Weighted clusters for the spin-1/2 ring-exchange model on the doubled hexagonal close-packed lattice, J = (0.8, 1, 0.6), K = 0.3

Spins 1/2 sit on the infinite doubled hexagonal close-packed lattice (two copies, or layers, joined site by site). Its 3D cell has four sites (A1 to A4), and A1(1,0,0) is A1 shifted by (1,0,0) cells. Each cell's 26 bonds form three symmetry classes:
class 1, J₁ = 0.8: A1–A1(1,0,0), A1–A1(0,1,0), A1–A1(1,1,0), A2–A2(1,0,0), A2–A2(0,1,0), A2–A2(1,1,0), A3–A3(1,0,0), A3–A3(0,1,0), A3–A3(1,1,0), A4–A4(1,0,0), A4–A4(0,1,0), A4–A4(1,1,0) (in a layer, making sheets)
class 2, J₂ = 1: A1–A3, A1–A3(−1,0,0), A1–A3(0,1,0), A1–A3(0,0,−1), A1–A3(−1,0,−1), A1–A3(0,1,−1), A2–A4, A2–A4(−1,0,0), A2–A4(0,1,0), A2–A4(0,0,−1), A2–A4(−1,0,−1), A2–A4(0,1,−1) (in a layer, making separate nets)
class 3, J₃ = 0.6: A1–A2, A3–A4 (rungs, making dimers)
H = Σ J Sᵢ·Sⱼ + K Σ R counts each bond once, with K = 0.3 and ħ = 1. Each cell has a term R on the rings A1–A1(0,1,0)–A2(0,1,0)–A2, A1–A1(1,0,0)–A2(1,0,0)–A2, A1–A1(1,1,0)–A2(1,1,0)–A2, A3–A3(0,1,0)–A4(0,1,0)–A4, A3–A3(1,0,0)–A4(1,0,0)–A4 and A3–A3(1,1,0)–A4(1,1,0)–A4. It is the cyclic permutation of the four spins plus its inverse. Bound the ground-state energy per site, e.

Bounds are rounded outwards (lower ones down, upper ones up). Gaps and percentages come from the printed numbers.

Let c₁, c₂, c₃ be the means of ⟨S·S⟩ over each class and r that of ⟨R⟩ over the rings. Then e = 2.4 c₁ + 3c₂ + 0.3 c₃ + 0.45 r. One bond has S·S = −3/4, 1/4 at total spin 0, 1, with levels −0.6, 0.2 in class 1; −0.75, 0.25 in class 2; −0.45, 0.15 in class 3. R lies between −2 and 2. Term by term, e ≥ −(9/2) × 0.6 − 3 × 0.75 − (1/2) × 0.45 = −5.1750.

Any state bounds e from above. These repeat a unit along the given cell vectors, perhaps with commuting or disjoint gates on top, so that interval arithmetic can evaluate them on the infinite lattice.
optimized unit | repeated by | e ≤
16 unentangled spins | (2,0,0) (0,2,0) (0,0,1) | −0.5343
one 16-site cluster | (2,0,0) (0,2,0) (0,0,1) | −0.6730
one 16-site cluster joined by four 4-site gates | (2,0,0) (0,2,0) (0,0,1) | −0.7166

For Anderson's cluster bound, spread one cell's total couplings, 9.6 for c₁, 12 for c₂, 1.2 for c₃ and 1.8 for r, over the matching terms in a cluster, to make an operator W. Averaged over its symmetry copies, ⟨W⟩ = 4e in the ground state, so e ≥ λ/4 for its lowest eigenvalue λ. The weights can be tuned, and other terms added with weights that cancel over equivalent places, since neither changes that average. These are six of 44 clusters tried with tuned weights, each the best trade-off of bound and simplicity in its size range, except III, picked as a weaker contrast:
I, a tetrahedron with three of its 29 neighbours: A1, A3, A3(−1,0,0), A3(0,1,0), A4, A4(−1,0,0), A4(0,1,0)
II, a class-1 bond with six of its 20 neighbours and one further site: A1, A1(1,0,0), A1(0,−1,0), A1(1,1,0), A3, A3(0,0,−1), A2(1,1,0), A2, A2(1,0,0)
III, a class-1 triangle with five of its 26 neighbours and two further sites: A1, A1(1,0,0), A1(0,−1,0), A3, A3(0,0,−1), A4, A4(0,0,−1), A2, A2(1,0,0), A2(0,−1,0)
IV, a class-3 bond with nine of its 24 neighbours: A1, A2, A1(−1,−1,0), A1(0,−1,0), A2(−1,−1,0), A2(0,−1,0), A1(−1,0,0), A3(−1,0,0), A3(−1,0,−1), A3, A3(0,0,−1)
V, a class-3 bond with ten of its 24 neighbours: A1, A2, A1(−1,−1,0), A1(0,−1,0), A2(−1,−1,0), A2(0,−1,0), A1(−1,0,0), A3(−1,0,0), A3(−1,0,−1), A3, A3(0,0,−1), A1(1,0,0)
VI, a class-1 triangle with eight of its 26 neighbours and five further sites: A1, A1(1,0,0), A1(0,−1,0), A3, A3(0,0,−1), A4, A4(0,0,−1), A2, A2(1,0,0), A2(0,−1,0), A1(1,1,0), A1(1,−1,0), A1(−1,−1,0), A2(1,1,0), A2(1,−1,0), A2(−1,−1,0)

The table has certified lower bounds on e, with the number of free weights in brackets. The gap is from a row's best bound to the best trial state's energy, relative to 0.8291, that state's depth below the infinite-temperature energy 0.1125.
cluster | sites | bonds by class | equal weights | tuned weights | added pair terms | added four-site terms | gap | seconds
I | 7 | 6+3+3 | −1.8650 | −1.8650 (1) | none free | −1.8650 (3) | 139% | <0.1
II | 9 | 8+6+3 | −1.9619 | −1.4841 (7) | −1.4699 (10) | −1.4074 (37) | 83% | 0.5
III | 10 | 6+12+5 | −1.6198 | −1.6187 (1) | none free | none free | 109% | 0.5
IV | 11 | 10+10+3 | −1.7784 | −1.4000 (16) | −1.3866 (29) | not run | 81% | 1
V | 12 | 12+12+3 | −1.7300 | −1.3178 (10) | −1.3108 (15) | −1.2555 (134) | 65% | 10
VI | 16 | 18+12+8 | −1.6218 | −1.2595 (4) | −1.2592 (5) | not run | 65% | 11
On V, tuned weights close 41% of the gap from −1.7300, added pair terms 0.69% and added four-site terms 5.5%. The 9 sites of II beat the 10 of III by 0.2113.

Number the sites of VI from 1 to 16. Each row's terms share its weight evenly.
for | terms | equal weight | mean in a ground state of that W | tuned weight
c₁ | 1–2, 1–3, 2–3, 8–9, 8–10, 9–10 | 3.2 | 0.172 | 7.81
c₁ | 1–11, 1–13, 2–11, 2–12, 3–12, 3–13, 8–14, 8–16, 9–14, 9–15, 10–15, 10–16 | 6.4 | −0.315 | 1.79
c₂ | 1–4, 1–5, 2–4, 2–5, 3–4, 3–5, 6–8, 6–9, 6–10, 7–8, 7–9, 7–10 | 12 | −0.348 | 12
c₃ | 1–8, 2–9, 3–10 | 0.45 | −0.130 | 1.52
c₃ | 4–6, 5–7 | 0.3 | −0.201 | 0.14
c₃ | 11–14, 12–15, 13–16 | 0.45 | −0.282 | −0.46
r | 1–2–9–8, 3–1–8–10, 3–2–9–10 | 0.6 | 0.086 | 0.69
r | 1–11–14–8, 2–11–14–9, 3–12–15–10, 12–2–9–15, 13–1–8–16, 13–3–10–16 | 1.2 | −0.541 | 1.11
Equal weights let c₁ be −0.315 on 1–11 but 0.172 on the equivalent 1–2. Tuning gives these two terms the weights 0.15 and 1.3, and both means become −0.140 in a mixture of the tuned W's lowest states. For total Sᶻ = 0, 1, 2, 3, 4, W's lowest levels are −5.0391, −5.0380, −5.0380, −5.0379, −4.8978, and no other sector goes below the least of them. With these rounded weights, interval Cholesky factorization proves W ≥ −5.0392, so e ≥ −1.2598. The table's −1.2595 comes from a separate certificate, with the weights tuned to seven decimals.

The best lower bound is the table's entry for V with added four-site terms, whose certificate isn't printed. So −1.2555 ≤ e ≤ −0.7166, which is 0.1823 to 0.7212 below the unentangled state's −0.5343.
uncertified mean | optimum of cluster V | best trial state | difference × coefficient in e
c₁ | −0.1513 | −0.0999 | 0.1234
c₂ | −0.1348 | −0.0827 | 0.1563
c₃ | −0.1497 | −0.1507 | −0.0003
r | −0.9845 | −0.4082 | 0.2593
The last column adds up to 0.5387, which differs from cluster V's gap of 0.5389 owing to rounding.

Retuning cluster V, without added terms, at other values of K gives these bounds, beside its uncertified means:
K | e ≥ | c₁ | c₂ | c₃ | r
−0.3 | −1.4842 | −0.07 | −0.19 | −0.24 | 1.54
−0.1 | −1.0615 | −0.11 | −0.18 | −0.29 | 1.13
0.1 | −1.0201 | −0.15 | −0.16 | −0.17 | −0.77
0.5 | −1.6562 | −0.18 | −0.10 | −0.12 | −1.16
0.7 | −2.0118 | −0.19 | −0.08 | −0.11 | −1.20
1.1 | −2.7496 | −0.21 | −0.05 | −0.10 | −1.25
Used as a trial state at another K, the original ground state has energy e + (1.5 r)(K − 0.3), which can't be below that row's bound. Since e ≤ −0.7166, K = 1.1 gives r ≥ (−2.7496 + 0.7166)/1.2 ≥ −1.695 and K = −0.1 gives r ≤ (−1.0615 + 0.7166)/(−0.6) ≤ 0.575.